Certified correlations of a spin-(½, ½, 2, ½) Heisenberg strip with four sites, one triangle and one pentagon per cell

Each cell n ∈ ℤ has spins aₙ, bₙ, cₙ and dₙ of lengths ½, ½, 2 and ½ (ħ = 1), and

H = Σₙ [aₙ·bₙ + aₙ·cₙ + aₙ·dₙ + bₙ·aₙ₊₁ + cₙ·dₙ + dₙ·bₙ₊₁].

Bound the mean of O = cₙ·dₙ, averaged over n, in every ground state, and then other correlations.

Bounds are rounded outwards (lower ones down, upper ones up). Widths come from the printed bounds.

The spectrum of O runs from −1.5 to 1. A matrix-product state of bond dimension χ = 48 has energy at most U = −3.4432 per cell. A ground state of H is a trial state for H + tΣₙO, so if that operator's energy is at least L(t), then t⟨O⟩ ≥ L(t) − U.

For t = 2, that operator is the sum of the translates of

K = a₂·b₂ + a₂·c₂ + a₂·d₂ + b₁·a₂ + 2.75 c₁·d₁ + 0.25 c₂·d₂ + d₁·b₂.

The lowest sectors of K begin at −6.318 for total spin 5/2, −6.4244 for 7/2 and −6.304 for 9/2. So ⟨O⟩ ≥ (−6.425 + 3.4432)/2 ≥ −1.491.

For t = −0.5, take

K = a₂·b₂ + a₂·c₂ + a₂·d₂ + b₁·a₂ + 0.299 c₁·d₁ + 0.201 c₂·d₂ + d₁·b₂.

The lowest sectors of K begin at −2.781 for total spin 5/2, −2.8602 for 7/2 and −2.8597 for 9/2. So ⟨O⟩ ≤ (−2.861 + 3.4432)/(−0.5) ≤ −1.164.

Averaged over translations, any state's density matrix on the consecutive sites a₁, b₁, c₁, d₁, a₂, b₂, c₂, d₂, a₃ (written a₁…a₃) has equal marginals on its first and last five spins. Minimizing the energy over all such matrices, at round values of t picked with hindsight from the optimization below, gives:

t | L(t) | ⟨O⟩
−1 | −2.610 | ≤ −0.833
−0.5 | −2.807 | ≤ −1.272
−0.2 | −3.1890 | ≤ −1.271
0.5 | −4.184 | ≥ −1.482
1 | −4.917 | ≥ −1.474
2 | −6.401 | ≥ −1.479

With t optimized for each side, and shown rounded, the interval closes as follows. Each row rests on separate certificates, which are not printed. At infinite t, H drops out, which leaves a bound on O alone, such as an end of its spectrum. Widths are fractions of the operator's spectral range.

best cluster tried of each length, by L(0) | L(0) | best t (lower, upper) | ⟨O⟩ | width | time
a₁…b₂ | −3.831 | ∞, −0.662 | −1.5 to −0.498 | 40% | 0.1 s
b₁…d₂ | −3.495 | 1.8, −0.419 | −1.486 to −1.192 | 12% | 0.5 s
d₁…c₃ | −3.479 | 1.45, −0.3708 | −1.485 to −1.239 | 9.8% | 0.6 s
a₁…a₃ | −3.466 | 0.92, −0.33 | −1.474 to −1.292 | 7.3% | 2 s

Without any U, a₁…a₃ allows −1.5 to 1; with U = −2.49999 (χ = 1), −1.5 to 0.038; with U = −3.311 (χ = 2), −1.5 to −1.021; with U = −3.4403 (χ = 4), −1.477 to −1.284.

The same method bounds other means. The last two columns, from the density matrix that gives L(0) and from the trial state, are uncertified.

operator | spectral range | proved on a₁…a₃ | width | at L(0) | trial state
aₙ·bₙ | 1 | −0.377 to −0.203 | 17% | −0.291 | −0.301
aₙ·cₙ | 2.5 | −1.423 to −1.200 | 8.9% | −1.327 | −1.339
aₙ·dₙ | 1 | 0.180 to 0.247 | 6.7% | 0.220 | 0.219
bₙ·aₙ₊₁ | 1 | −0.412 to −0.242 | 17% | −0.331 | −0.299
cₙ·dₙ | 2.5 | −1.474 to −1.292 | 7.3% | −1.404 | −1.415
dₙ·bₙ₊₁ | 1 | −0.419 to −0.241 | 18% | −0.332 | −0.309
bₙ·cₙ | 2.5 | 0.683 to 0.925 | 9.7% | 0.835 | 0.860
dₙ·aₙ₊₁ | 1 | 0.085 to 0.190 | 11% | 0.144 | 0.145
bₙ·dₙ | 1 | −0.238 to −0.080 | 16% | −0.158 | −0.160

These averages over n have consequences. The spins aₙ and cₙ are entangled for at least some n, as −1.2 < −1, the limit for separable states. The term aₙ·dₙ has a positive mean energy, at least 0.180. The spins cₙ and dₙ are entangled for at least some n, as −1.292 < −1.